The 5gσ level of NeLi¹²⁺ at R = 3 bohr

An electron in ℝ³ has H = −½Δ − 10/r_A − 3/r_B in atomic units, with A and B fixed 3 apart. In ξ = (r_A+r_B)/3 and η = (r_B−r_A)/3, 5gσ has axial angular momentum m = 0, no node in ξ and 4 nodes in η. We enclose the 5gσ eigenvalue E.

Bounds are rounded outwards (lower ones down, upper ones up). Gaps and percentages come from the printed numbers, unless stated otherwise.

At R = 0 the level is the 5g state of charge 13, at −169/50. 1sσ, 2pσ, 3dσ, 4fσ and 5gσ never cross, so at large R they end at −50 (n = 1 on A), −25/2 (n = 2 on A), −50/9 (n = 3 on A), −9/2 (n = 1 on B) and −25/8 (n = 4 on A), 5gσ with parabolic numbers n₁ = 0, n₂ = 3.

With E = −(2/9)p², 2r_Ar_B(H−E) splits into
X = −∂(ξ²−1)∂ + p²(ξ²−1) − 39ξ on ξ > 1 and Y = −∂(1−η²)∂ + p²(1−η²) − 21η on |η| < 1.
Let α be X's lowest eigenvalue, and β Y's fifth. Both grow with p, and they cancel at the p of 5gσ. So any p and λ with α ≥ λ ≥ −β prove E ≥ −(2/9)p², and the reverse inequalities prove the reverse.

For a lower bound take p = 4.65 and λ = −33.62, and put ν = 39/2p = 130/31 and x = 9.3(ξ−1). Expand in Laguerre functions, f = e^(−x/2) Σ cₖLₖ(x). X is the diagonal 18.6(k+1/2) − ν(ν−1) − 39, plus D†D with D = x d/dx + x/2 − 99/31. D†D is a sum of squares that link neighbouring k. Dropping the squares that reach k ≥ 3 can only lower X + 33.62. It leaves a diagonal tail ≥ 46.3 and this form, exact in the proof and rounded here:
−9.472c₀² + 9.128c₁² + 27.73c₂² + (3.194c₀ + c₁)² + (2.194c₁ + 2c₂)².
Gaussian elimination, here and below on the exact form, gives the pivots 0.726 (c₀), 0.900 (c₁), 10.3 (c₂). Each negative one counts an eigenvalue under λ, and with no negative pivot, α ≥ −33.62.

On series Σ (2l+1)uₗPₗ(η) of Legendre polynomials, Y − 33.62 has the form Σ [(2l+1)(l²+l−54.62)uₗ² + 21(l+1)(uₗ−uₗ₊₁)² + 21.6225(l+1)(l+2)(uₗ−uₗ₊₂)²/(2l+3)]. Dropping the squares that reach l ≥ 10 leaves a tail ≥ 55.38 and this symmetric 10×10 band matrix:
l | diagonal | to l+1 | to l+2 | pivot
0 | −19.21 | −21 | −14.42 | −19.2
1 | −68.91 | −42 | −25.95 | −46.0
2 | −86.62 | −63 | −37.07 | −60.8
3 | −77.34 | −84 | −48.05 | −24.5
4 | −26.54 | −105 | −58.97 | 118
5 | 78.09 | −126 | −69.86 | 172
6 | 248.6 | −147 | −80.72 | 128
7 | 497.1 | −168 | −91.58 | 165
8 | 733.2 | −189 | – | 163
9 | 952.8 | – | – | 146
With 4 negative pivots, β ≥ 33.62 and E ≥ −(2/9)(4.65)² ≥ −4.805.

For an upper bound keep every square, but set the coefficients with k ≥ 3 or l ≥ 10 to zero, which can only raise α and β. At p = 4.62, λ = −33.6 and ν = 325/77, X + 33.6 gives
−9.754c₀² + 8.726c₁² + 27.21c₂² + (3.221c₀ + c₁)² + (2.221c₁ + 2c₂)² + (1.221c₂)²,
which is about −1.2 at (c₀, c₁, c₂) = (4, −1, 0), so α < −33.6. Y − 33.6 gives Σ [(2l+1)(l²+l−54.6)uₗ² + 21(l+1)(uₗ−uₗ₊₁)² + 21.3444(l+1)(l+2)(uₗ−uₗ₊₂)²/(2l+3)]:
l | diagonal | to l+1 | to l+2 | pivot
0 | −19.37 | −21 | −14.23 | −19.4
1 | −69.19 | −42 | −25.61 | −46.4
2 | −87.18 | −63 | −36.59 | −61.5
3 | −78.15 | −84 | −47.43 | −26.0
4 | −27.60 | −105 | −58.21 | 111
5 | 76.79 | −126 | −68.96 | 163
6 | 247.1 | −147 | −79.69 | 116
7 | 495.4 | −168 | −90.40 | 116
8 | 833.6 | −189 | – | −30.2
9 | 1274 | – | – | 7257
With 5 negative pivots, β < 33.6 and E < −4.743.

Keeping N Laguerre and L Legendre terms, and tuning p, gives these bounds on E. The spreads are the distances between the two bounds on α, and on β, at the true p.
N | L | α spread | β spread | lower | upper | gap/(−E) | time
0 | 0 | – | – | −88.8 | none | – | 6 ms
2 | 6 | 0.3 | 11 | −7.59 | −4.15 | 72% | 8 ms
2 | 8 | 0.3 | 2 | −5.14 | −4.70 | 9.2% | 7 ms
3 | 10 | 0.001 | 0.07 | −4.799 | −4.782 | 0.36% | 8 ms
3 | 12 | 0.001 | 0.0006 | −4.78411 | −4.78365 | 0.0096% | 9 ms
4 | 14 | 2×10⁻⁷ | 2×10⁻⁶ | −4.78371662 | −4.78371607 | 1.1×10⁻⁵% | 7 ms
4 | 16 | 2×10⁻⁷ | 4×10⁻⁹ | −4.783716130 | −4.783716093 | 7.7×10⁻⁷% | 9 ms
The first row, with no squares, solves 2p + 19.5/p − 380.25/p² = 40. With long cuts but one whole group of squares omitted, the bound is −16.2 without p²(1−η²) (239% too low), −10.4 without 21(1−η) (117% too low) and −6.37 without D†D (33% too low).

Uncertified, the eigenfunctions of X and Y for 5gσ have ⟨ξ⟩ = 1.167, ⟨ξ²⟩ = 1.388, ⟨η⟩ = −0.173 and ⟨η²⟩ = 0.419. So ⟨1/r_A⟩ = (2/3)(1.167 − 0.173)/(1.388 − 0.419) = 0.684, ⟨1/r_B⟩ = (2/3)(1.167 + 0.173)/(1.388 − 0.419) = 0.922. Their unrounded values give ⟨−½Δ⟩ = 4.82 and, by the virial theorem, dE/dR = −0.013.

Changing the number of ξ nodes from 0, cuts that reach a gap of 0.01% before rounding give:
level | ξ, η nodes | p | N | L | E
5gσ | 0, 4 | 4.6 | 3 | 12 | [−4.7842, −4.7836]
6gσ | 1, 4 | 3.7 | 5 | 11 | [−2.9683, −2.9681]
7gσ | 2, 4 | 3.0 | 6 | 11 | [−2.0498, −2.0497]
8gσ | 3, 4 | 2.6 | 7 | 11 | [−1.5128, −1.5127]
9gσ | 4, 4 | 2.3 | 8 | 11 | [−1.1673, −1.1671]
Written as −169/(2(n−δ)²), their midpoints have the quantum defects δ ≈ 0.797, 0.664, 0.579, 0.526 and 0.491.